When does the finite-range well 1/r + 4r first bind in the s wave? Pointwise and averaged bounds

Take H = −∇² − g v(r) (ħ = 1, mass ½) in the continuum in three dimensions, with v(r) = 1/r + 4r for r < 1 and v = 0 beyond. Bound states with ℓ = 0 appear at g = g₁, g₂, …. Write the radial function at zero energy as f, and bound g₁ by iterating from f₀ = 1 − r²/3. Compare the start 1 − r⁴/5, and the case of ℓ = 1.

Bounds are rounded outwards (lower ones down, upper ones up), and Temple's parameter ρ is rounded down. Errors and gaps come from the printed numbers.

Let h = Gf be the bounded solution of −h″ − 2h′/r = v f on r ≤ 1 with h′(1) = −h(1), which joins on to the radial function 1/r outside. G has a positive kernel and eigenvalues 1/gⱼ, so g₁ lies between the extremes of f/Gf for any positive f (Collatz–Wielandt). Put fₙ₊₁ = Gfₙ.

v f₀ = 1/r + 11r/3 − 4r³/3
f₁ = 88/45 − r/2 − 11r³/36 + 2r⁵/45
f₀/f₁ has its minimum 1/(88/45) = 45/88 ≈ 0.51136 at r = 0, and has its maximum (2/3)/(43/36) = 24/43 ≈ 0.55814 at r = 1.
v f₁ = 88/(45r) − 1/2 + 352r/45 − 83r²/36 − 53r⁴/45 + 8r⁶/45
f₂ = 57/16 − 44r/45 + r²/12 − 88r³/135 + 83r⁴/720 + 53r⁶/1890 − r⁸/405
f₁/f₂ has its minimum (88/45)/(57/16) = 1408/2565 ≈ 0.54893 at r = 0, and has its maximum (43/36)/(24461/11340) = 13545/24461 ≈ 0.55374 at r = 1.

G is symmetric, so aᵢ₊ⱼ = ∫₀¹ r² v fᵢ fⱼ dr depends only on i + j, and each aₖ/aₖ₊₁ is a Rayleigh quotient above g₁.
a₀ = 1/2 + 5/6 − 23/54 + 1/18 = 26/27 ≈ 0.9629630
a₁ = 44/45 − 1/6 + 242/135 − 77/180 − 176/405 − 221/3780 + 77/1215 − 8/1485 = 162868/93555 ≈ 1.740880, a₀/a₁ = 45045/81434 ≈ 0.5531473
a₂ = 51400631/16329600 ≈ 3.147697, a₁/a₂ ≈ 0.5530646
a₃ ≈ 5.69147735, a₂/a₃ ≈ 0.5530545
a₄ ≈ 10.2910126, a₃/a₄ ≈ 0.5530532

Temple's inequality needs a number ρ ≤ g₂. Here Tr G = ∫₀¹ r v dr = 7/3 ≈ 2.3333, so g₁ ≤ a₁/a₂ ≤ 0.5531 gives g₂ ≥ 1/(7/3 − 1/0.5531) ≥ 1.9. With ρ = 1.9, g₁ ≥ (ρaₖ₊₁ − aₖ)/(ρaₖ₊₂ − aₖ₊₁) if the numerator is positive, and k = 0 gives about 2.344708/4.239744. The row for fₙ gives the extremes of fₙ₋₁/fₙ, and then Temple's lower and Rayleigh's upper bound from the unrounded moments up to a₂ₙ, each pair with its relative gap.

iterate | least ratio | greatest | gap/g₁ | Temple | Rayleigh | gap/g₁
f₁ | 0.511 | 0.5582 | 8.5% | 0.553030 | 0.553065 | 0.0063%
f₂ | 0.5489 | 0.55374 | 0.88% | 0.55305267 | 0.55305320 | 0.000096%

A validated node count gives 0.5530530102 < g₁ < 0.5530530103, and g₂ ≈ 4.411. Measured from the middle of that interval, the last step divided the least ratio's error by 10 and Rayleigh's by 63.

Starting instead from f₀ = 1 − r⁴/5:
v f₀ = 1/r + 4r − r³/5 − 4r⁵/5
f₁ = 1144/525 − r/2 − r³/3 + r⁵/150 + r⁷/70
f₀/f₁ has its minimum 1/(1144/525) = 525/1144 ≈ 0.45892 at r = 0, and has its maximum (4/5)/(41/30) = 24/41 ≈ 0.58537 at r = 1. Indeed f₀ − (525/1144)f₁ = r(2625 + 1750r² − 2288r³ − 35r⁴ − 75r⁶)/11440 ≥ 0.
v f₁ = 1144/(525r) − 1/2 + 4576r/525 − 7r²/3 − 199r⁴/150 + 43r⁶/1050 + 2r⁸/35
f₂ = 4849/1200 − 572r/525 + r²/12 − 1144r³/1575 + 7r⁴/60 + 199r⁶/6300 − 43r⁸/75600 − r¹⁰/1925
f₁/f₂ has its minimum (1144/525)/(4849/1200) = 1408/2611 ≈ 0.53926 at r = 0, and has its maximum (41/30)/(51049/20790) = 28413/51049 ≈ 0.55658 at r = 1. Indeed f₁ − (1408/2611)f₂ = r(2159793 − 1108800r + 1439862r² − 1552320r³ + 164493r⁴ − 420288r⁵ + 352485r⁶ + 7568r⁷ + 6912r⁹)/24673950 ≥ 0.
a₀ = 1/2 + 1 − 1/15 − 1/5 + 1/250 + 1/75 = 469/375 ≈ 1.250667
a₁ = 7614136/3378375 ≈ 2.253787, a₀/a₁ = 4225221/7614136 ≈ 0.5549180
a₂ ≈ 4.0734797, a₁/a₂ ≈ 0.5532829
So a₁/a₂ gives g₁ ≤ 0.55329, an error of 0.043% instead of 0.0022%, and f₁/f₂ lies between 0.539 and 0.5566, a gap of 3.2% instead of 0.88%.

For ℓ = 1, the radial function is r f, −h″ − 4h′/r = v f with h′(1) = −3h(1), and aᵢ₊ⱼ = ∫₀¹ r⁴ v fᵢ fⱼ dr. From f₀ = 1 − 3r²/5:
v f₀ = 1/r + 17r/5 − 12r³/5
f₁ = 124/225 − r/4 − 17r³/90 + 3r⁵/50
f₀/f₁ has its minimum 1/(124/225) = 225/124 ≈ 1.8145 at r = 0, and has its maximum (2/5)/(31/180) = 72/31 ≈ 2.3226 at r = 1.
v f₁ = 124/(225r) − 1/4 + 496r/225 − 107r²/90 − 313r⁴/450 + 6r⁶/25
f₂ = 7/27 − 31r/225 + r²/40 − 248r³/2025 + 107r⁴/2520 + 313r⁶/24300 − 3r⁸/1100
f₁/f₂ has its minimum (124/225)/(7/27) = 372/175 ≈ 2.1257 at r = 0, and has its maximum (31/180)/(5735/74844) = 2079/925 ≈ 2.2476 at r = 1.
a₀ = 1/4 + 7/15 − 111/200 + 18/125 = 917/3000 ≈ 0.3056667
a₁ = 31/225 − 1/20 + 1054/3375 − 187/1260 − 62/375 + 4/2025 + 493/8250 − 18/1625 = 55534/405405 ≈ 0.1369840, a₀/a₁ = 24783759/11106800 ≈ 2.231404
a₂ ≈ 0.06146660, a₁/a₂ ≈ 2.228592
a₃ ≈ 0.02758942, a₂/a₃ ≈ 2.227905
a₄ ≈ 0.01238452, a₃/a₄ ≈ 2.227734
Tr G = 7/9 ≈ 0.77778 and g₁ ≤ a₁/a₂ ≤ 2.229 allow ρ = 3.03. Temple's quotient at f₂ is about 0.02212934/0.009935677, so the moments give 2.22726 ≤ g₁ ≤ 2.227735, while f₁/f₂ lies between 2.12 and 2.248. These gaps are 0.021% and 5.7% of the node count's g₁ ≈ 2.2277.